Casimir inequalities for a spin-½ Heisenberg strip with three sites, one triangle and one pentagon per cell

Each cell n ∈ ℤ has spins aₙ, bₙ and cₙ of length ½ (ħ = 1), and

H = Σₙ [4 (aₙ·bₙ + bₙ·aₙ₊₁ + cₙ·aₙ₊₂) + 2 aₙ·cₙ + bₙ·cₙ].

Bound the ground-state energy per cell, e, in exact rationals by adding angular momenta.

Bounds and percentage ranges are rounded outwards (lower ends down, upper ends up), but a fraction's decimal after ≈ is rounded to the nearest. The gap and percentages come from the printed bounds.

Averaged over n, let x = ⟨aₙ·bₙ⟩, y = ⟨aₙ·cₙ⟩, z = ⟨bₙ·cₙ⟩, u = ⟨bₙ·aₙ₊₁⟩ and v = ⟨cₙ·aₙ₊₂⟩, so that e = 4x + 2y + z + 4u + 4v. A block here is two groups of spins, with one coupling inside each and one between them. The pairs in a group of total length A add up to [A(A + 1) − Σs(s + 1)]/2, and groups of lengths A ≥ B have a scalar product in [−B(A + 1), AB]. A block's lowest level is a linear inequality on the means, and a linear program combines these.

Single bonds give x ≥ −3/4, y ≥ −3/4, z ≥ −3/4, u ≥ −3/4 and v ≥ −3/4, so e ≥ −3 − 3/2 − 3/4 − 3 − 3 = −45/4 = −11.25.

Blocks of three spins:
- (a₁ + b₁ + c₁)² ≥ 3/4 (spin ½ or more) puts its three pairs' sum at or above (3/4 − 3×3/4)/2, so x + y + z ≥ −3/4 (the last optimum had −9/4).
- b₁·(a₁ + a₂) ≥ −½×(1 + 1), so x + u ≥ −1 (was −3/2).
- a₃·(c₁ + b₃) ≥ −½×(1 + 1), so x + v ≥ −1 (was −3/2).
- a₂·(b₁ + c₂) ≥ −½×(1 + 1), so y + u ≥ −1 (was −3/2).
- a₃·(c₁ + b₂) ≥ −½×(1 + 1), so u + v ≥ −1 (was −3/2).
Then e = (x + y + z) + (x + u) + 2(x + v) + (y + u) + 2(u + v) ≥ −3/4 − 1 − 2 − 1 − 2 = −27/4 = −6.75. An optimal point is x = −1/2, y = −1/2, z = 1/4, u = −1/2, v = −1/2.

Blocks of four spins:
- a₃·(c₁ + b₂ + b₃) ≥ −½×(3/2 + 1), so x + u + v ≥ −5/4 (was −3/2).
- a₃·(c₁ + b₂ + c₃) ≥ −½×(3/2 + 1), so y + u + v ≥ −5/4 (was −3/2).
Then e = (x + y + z) + 3(x + u + v) + (y + u + v) ≥ −3/4 − 15/4 − 5/4 = −23/4 = −5.75. An optimal point is x = −1/4, y = −1/4, z = −1/4, u = −1/4, v = −3/4. Such blocks of five or six gain nothing in x, y, z, u and v alone.

Bring in the uncoupled p = ⟨cₙ·bₙ₊₁⟩, q = ⟨bₙ·bₙ₊₁⟩ and r = ⟨cₙ·bₙ₊₂⟩, which must cancel in the end:
- a₃·(c₁ + b₂ + b₃ + c₃) ≥ −½×(2 + 1), so x + y + u + v ≥ −3/2.
- With c₁ + b₂ + b₃ of length ½ or 3/2, 3 a₃·(c₁ + b₂ + b₃) + c₁·b₂ + c₁·b₃ + b₂·b₃ is at least −9/4 − 3/4 = −3 or −15/4 + 3/4 = −3, so 3x + 3u + 3v + p + q + r ≥ −3.
- With b₁ + c₁ of length 0 or 1, −2 b₂·(b₁ + c₁) + b₁·c₁ is at least 0 − 3/4 = −3/4 or −1 + 1/4 = −3/4, so z − 2p − 2q ≥ −3/4.
- c₁·b₃ ≤ ½×½, so r ≤ 1/4.
Then e = (4/7)(x + y + z) + (6/7)(x + y + u + v) + (6/7)(3x + 3u + 3v + p + q + r) + (4/7)(y + u + v) + (3/7)(z − 2p − 2q) − (6/7)r ≥ −3/7 − 9/7 − 18/7 − 5/7 − 9/28 − 3/14 = −155/28 ≈ −5.5357. An optimal point is x = −1/4, y = −9/28, z = −5/28, u = −1/4, v = −19/28, p = 5/28, q = 3/28, r = 1/4.

All two-group blocks of up to six among nine consecutive spins (ordered a₁, b₁, c₁, a₂, …), with 24 unknowns, give e ≥ −21/4 = −5.25 from 5 inequalities, a separate certificate that is not printed. The uncoupled p, q and r were picked with hindsight, by trying subsets of the means in this program's certificate.

From above, take products of blocks in which two groups at full length are coupled to their least total spin. The projection theorem gives the moments, and a bond between blocks has their product. Periods of 1, 2 and 3 cells were searched.
- Single spins, repeated every cell: point a₁ up and b₁, c₁ down. Then x = −1/4, y = −1/4, z = 1/4, u = −1/4 and v = −1/4, so e ≤ −13/4 = −3.25.
- Pairs, repeated every two cells: couple b₁ with a₂ to a singlet, so that ⟨b₁·a₂⟩ = −3/4; likewise c₁ with a₃; likewise b₂ with c₂. Then x = 0, y = 0, z = (0 − 3/4)/2 = −3/8, u = (−3/4 + 0)/2 = −3/8 and v = (−3/4 + 0)/2 = −3/8, so e ≤ −27/8 = −3.375.
- Up to five spins, repeated every cell: couple c₁ + b₂ (spin 1) with a₃ to total spin ½, pointing up, so that, for example, ⟨c₁·a₃⟩ = −1/2, ⟨cᶻ₁⟩ = 1/3 and ⟨aᶻ₃⟩ = −1/6. Then x = −1/18, y = −1/18, z = 1/9, u = −1/2 and v = −1/2, so e ≤ −38/9 ≈ −4.2222.

Numerically, locally translation-invariant density matrices on 11 spins certify e ≥ −4.971 (1 s for the best cluster tried), and a matrix-product state of bond dimension 32 certifies e ≤ −4.941 (0.6 s). The gap between the rational bounds −21/4 (from all two-group blocks) and −38/9 is 1.028, about 21% of |e| ≈ 4.941. By the numerical bounds, the rational lower bound's own error is 27 to 31% of that gap.

The matrix-product state has x = −0.365, y = −0.214, z = 0.188, u = −0.370, v = −0.440, p = 0.227, q = 0.208 and r = 0.225 (uncertified). Its excess over −155/28 is the sum of each inequality's slack times its multiplier:

inequality | slack | multiplier | product
x + y + z ≥ −3/4 | 0.359 | 4/7 | 0.205
x + y + u + v ≥ −3/2 | 0.111 | 6/7 | 0.095
3x + 3u + 3v + p + q + r ≥ −3 | 0.135 | 6/7 | 0.116
y + u + v ≥ −5/4 | 0.226 | 4/7 | 0.129
z − 2p − 2q ≥ −3/4 | 0.068 | 3/7 | 0.029
r ≤ 1/4 | 0.025 | 6/7 | 0.021

These products, from the rounded means, add up to 0.595.

With coupling J on the x, u and v bonds, e = Jx + 2y + z + Ju + Jv. Keep to coupled pairs. Other blocks then matter too:
- c₁·(a₁ + b₁) ≥ −½×(1 + 1), so y + z ≥ −1.

J | optimal x, y, z, u, v | e ≥
0 to 1 | 1/4, −3/4, −1/4, −1/4, −1/4 | −7/4 − (1/4)J
1 to 8 | −1/4, −1/4, −1/4, −3/4, −1/4 | −3/4 − (5/4)J